Adsorbed layer on the stuffed honeycomb lattice, with V₁, V₁′, W, ε_A and ε_B

The infinite stuffed honeycomb lattice consists of the integer points (x, y), of type A where x − y is divisible by 3 and B elsewhere, with metric R² = x² + xy + y². Each site has an occupation n = 0 or 1, and H = Σ V nᵢnⱼ + Σ W nᵢnⱼnₖ, counting each pair once, with couplings labelled by symmetry class. A particle also costs ε_A on type A and ε_B on type B. The particles model adatoms on the top (A) and hollow (B) sites of a close-packed layer, ignoring any lower symmetry of the substrate. W acts on every image of the triangle (−1,0), (0,0), (0,1) (2 per site).

class | R² | example | pairs per site
1 | 1 | (0,0) to (1,0), A–B | 2
1′ | 1 | (1,0) to (0,1), B–B | 1

Bound the least energy per site E₀ at each coverage θ from 0 to 1, for (V₁, V₁′, W, ε_A, ε_B) = (4, 3, 1, 0, 0), (10, 10, −3, 1, 0), (20, 16, −2, 0, 3), (10, 9, −2, 0, 1) and (−6, 3, 2, 0, 2).

With spatial averages θ = ⟨n⟩, P = ⟨nᵢnⱼ⟩ and T = ⟨nᵢnⱼnₖ⟩, the energy per site is E = 2V₁P₁ + V₁′P₁′ + 2WT + (1/3)ε_A θ_A + (2/3)ε_B θ_B. An inequality that holds in every state of a small cluster can be averaged over all the cluster's symmetry images. That makes it a linear constraint on these moments in any configuration, periodic or not. Below, a, b, c, … are the values on a cluster's sites, in order, and brackets give the classes of their pairs. Coexisting domains of two structures attain the chord between their points (θ, E). Kanamori's method proves a chord to be E₀ by writing E minus the chord as a sum of nonnegative terms. Overall θ = (θ_A + 2θ_B)/3.

For (4, 3, 1, 0, 0), E = 8P₁ + 3P₁′ + 2T. A search of periodic cells suggests these structures, with moments (θ_A, θ_B, P₁, P₁′, T):
I: the empty lattice; (0, 0, 0, 0, 0); θ = 0, E = 0
II: particles only where x − y ≡ 1 mod 3 (3-site cell); (0, 1/2, 0, 0, 0); θ = 1/3, E = 0
III: vacancies on type A and particles on type B; (0, 1, 0, 1, 0); θ = 2/3, E = 3
IV: the full lattice; (1, 1, 1, 1, 1); θ = 1, E = 13

Chord I–II is exact, as E = 8P₁ + 3P₁′ + 2T ≥ 0.
On the equilateral triangle a (0,0), b (1,0), c (0,1) [types ABB; ab, ac in class 1; bc in 1′], the integer N = a+b+c has ⟨N⟩ = θ_A + 2θ_B and ⟨N²⟩ = θ_A + 2θ_B + 4P₁ + 2P₁′, so (N−1)(N−2) ≥ 0 gives L₁ = 1 − θ_A − 2θ_B + 2P₁ + P₁′ ≥ 0.
Chord II–III is exact, as E − (9θ − 3) = 3L₁ + 2P₁ + 2T ≥ 0.
On (0,0), (1,0) [types AB; in class 1], L₂ = ⟨(1−a)(1−b)⟩ = 1 − θ_A − θ_B + P₁ ≥ 0.
On (1,0), (0,1) [types BB; in class 1′], L₃ = ⟨(1−a)(1−b)⟩ = 1 − 2θ_B + P₁′ ≥ 0.
On the triangle a (−1,0), b (0,0), c (0,1) [types BAB; ab, bc in class 1; abc in T], L₄ = ⟨b(1−a)(1−c)⟩ = θ_A − 2P₁ + T ≥ 0.
Chord III–IV is exact, as E − (30θ − 17) = 12L₂ + 3L₃ + 2L₄ + 2(1 − θ_B) ≥ 0.

So at chemical potential μ the ground state has θ = 1/3 for 0 < μ < 9 and θ = 2/3 for 9 < μ < 30. A linear program at fixed θ also bounds E₀, starting from the range that the one-site moments leave each term alone (Fréchet's inequalities). At the θ of II and III these already give E₀ ≥ 0 and 3, which they attain. The L add nothing there.

For (10, 10, −3, 1, 0), E = (1/3)θ_A + 20P₁ + 10P₁′ − 6T. The candidates are:
I: θ = 0, E = 0
II: θ = 1/3, E = 0
V: vacancies only where x − y ≡ 1 mod 3 (3-site cell); (1, 1/2, 1/2, 0, 1/2); θ = 2/3, E = 22/3
IV: θ = 1, E = 73/3

On the sites of L₄, ⟨ab(1−c) + bc(1−a)⟩ = 2P₁ − 2T, so L₅ = P₁ − T ≥ 0.
Chord I–II is exact, as E = 6L₅ + (1/3)θ_A + 14P₁ + 10P₁′ ≥ 0.
Chord II–V is exact, as E − (22θ − 22/3) = 7L₁ + (1/3)L₃ + 6L₅ + (8/3)P₁′ ≥ 0.
Chord V–IV is exact, as E − (51θ − 80/3) = 14L₂ + 10L₃ + 6L₅ + (8/3)(1 − θ_A) ≥ 0.
So θ = 1/3 for 0 < μ < 22 and θ = 2/3 for 22 < μ < 51. At θ = 2/3 the linear program's bound, with Fréchet's inequalities always kept, drops from 22/3 to 56/9 without L₅. No other single L matters there.

For (20, 16, −2, 0, 3), E = 2θ_B + 40P₁ + 16P₁′ − 4T. The candidates are:
I: θ = 0, E = 0
VI: particles on type A and vacancies on type B; (1, 0, 0, 0, 0); θ = 1/3, E = 0
III: θ = 2/3, E = 18
IV: θ = 1, E = 54

Chord I–VI is exact, as E = 4L₅ + 2θ_B + 36P₁ + 16P₁′ ≥ 0.
Chord VI–III is exact, as E − (54θ − 18) = 16L₁ + 2L₂ + 4L₅ + 2P₁ ≥ 0.
Chord III–IV is exact, as E − (108θ − 54) = 36L₂ + 16L₃ + 4L₅ + 2(1 − θ_B) ≥ 0.
So θ = 1/3 for 0 < μ < 54 and θ = 2/3 for 54 < μ < 108. At θ = 2/3 the linear program's bound drops from 18 to 52/3 without L₅. No other single L matters there.

For (10, 9, −2, 0, 1), E = (2/3)θ_B + 20P₁ + 9P₁′ − 4T. The candidates are:
I: θ = 0, E = 0
VI: θ = 1/3, E = 0
V: θ = 2/3, E = 25/3
IV: θ = 1, E = 77/3

Chord I–VI is exact, as E = 4L₅ + (2/3)θ_B + 16P₁ + 9P₁′ ≥ 0.
Chord VI–V is exact, as E − (25θ − 25/3) = 8L₁ + 4L₅ + (1/3)(1 − θ_A) + P₁′ ≥ 0.
Chord V–IV is exact, as E − (52θ − 79/3) = 16L₂ + 9L₃ + 4L₅ + (4/3)(1 − θ_A) ≥ 0.
So θ = 1/3 for 0 < μ < 25 and θ = 2/3 for 25 < μ < 52. At θ = 2/3 the linear program's bound drops from 25/3 to 67/9 without L₅. No other single L matters there.

For (−6, 3, 2, 0, 2), E = (4/3)θ_B − 12P₁ + 3P₁′ + 4T. The candidates are:
I: θ = 0, E = 0
VII: particles only at (0,0), (3,0), (0,1), (1,1), (2,1), with periods (2,2), (−2,4) (12-site 2×2 cell); (3/4, 1/4, 1/4, 0, 0); θ = 5/12, E = −8/3
VIII: vacancies only where x − y ≡ 1, 5 mod 6 (6-site cell); (1, 1/2, 1/2, 1/6, 1/6); θ = 2/3, E = −25/6
IX: vacancies only at (0,1), (2,1), with periods (3,0), (0,3) (9-site √3×√3 cell); (1, 2/3, 2/3, 4/9, 1/3); θ = 7/9, E = −40/9
X: vacancies only at (0,1), (2,1), with periods (2,2), (−2,4) (12-site 2×2 cell); (1, 3/4, 3/4, 1/2, 1/2); θ = 5/6, E = −9/2
IV: θ = 1, E = −11/3

On the sites of L₂, L₆ = ⟨b(1−a)⟩ = θ_B − P₁ ≥ 0.
On the centred triangle a (1,−1), b (−1,0), c (0,0), d (0,1) [types BBAB; ac, bc, cd in class 1; abc, acd, bcd in T], L₇ = ⟨abcd + c(1−a)(1−b)(1−d)⟩ = θ_A − 3P₁ + 3T ≥ 0.
On the rhombus a (0,0), b (1,0), c (−1,1), d (0,1) [types ABBB; ab, ac, ad in 1; bd, cd in 1′; abc in T], L₈ = ⟨abcd + a(1−b)(1−c)(1−d) + cd(1−a) + bd(1−a)⟩ = θ_A − 3P₁ + 2P₁′ + T ≥ 0.
Chord I–VII is exact, as E + (32/5)θ = (28/5)L₆ + (14/15)L₇ + (6/5)L₈ + (3/5)P₁′ ≥ 0.
On a (1,−1), b (0,0), c (1,0), d (2,0), e (0,1) [types BABBB], add these lines, whose means follow the arrows:
  a + e − 2(c + d) → −2θ_B
  −3(ab + be) → −6P₁
  2(ac + cd + ce) → 6P₁′
  2(ad + de) − 4ae → 0, in a further class 2, with R² = 3
  6abe → 6T
Over 2⁵ states the least sum is −2, so L₉ = 1 − θ_B − 3P₁ + 3P₁′ + 3T ≥ 0.
Chord VII–VIII is exact, as E − (−6θ − 1/6) = (11/2)L₆ + (3/4)L₇ + (5/4)L₈ + (1/6)L₉ ≥ 0.
On the sites of L₉, add:
  b → θ_A
  −c − 2d → −3θ_B
  −bc − 2(ab + be) → −5P₁
  ac + cd + ce → 3P₁′
  ad + de − 2ae → 0, in class 2
  3abe → 3T
Over 2⁵ states the least sum is −2, so L₁₀ = 2 + θ_A − 3θ_B − 5P₁ + 3P₁′ + 3T ≥ 0.
Chord VIII–IX is exact, as E − (−(5/2)θ − 5/2) = 6L₆ + (1/3)L₇ + L₁₀ + (1/2)(1 − θ_A) ≥ 0.
Chord IX–X is exact, as E − (−θ − 11/3) = L₄ + 5L₆ + L₁₀ + (5/3)(1 − θ_A) ≥ 0.
Chord X–IV is exact, as E − (5θ − 26/3) = 3L₃ + 4L₄ + 4L₆ + (17/3)(1 − θ_A) ≥ 0.
So θ = 5/12 for −32/5 < μ < −6, θ = 2/3 for −6 < μ < −5/2, θ = 7/9 for −5/2 < μ < −1 and θ = 5/6 for −1 < μ < 5. At θ = 2/3 the linear program's bound drops from −25/6 to −13/3 without L₇. No other single L matters there.

The searches whose results were kept took 0.6 s.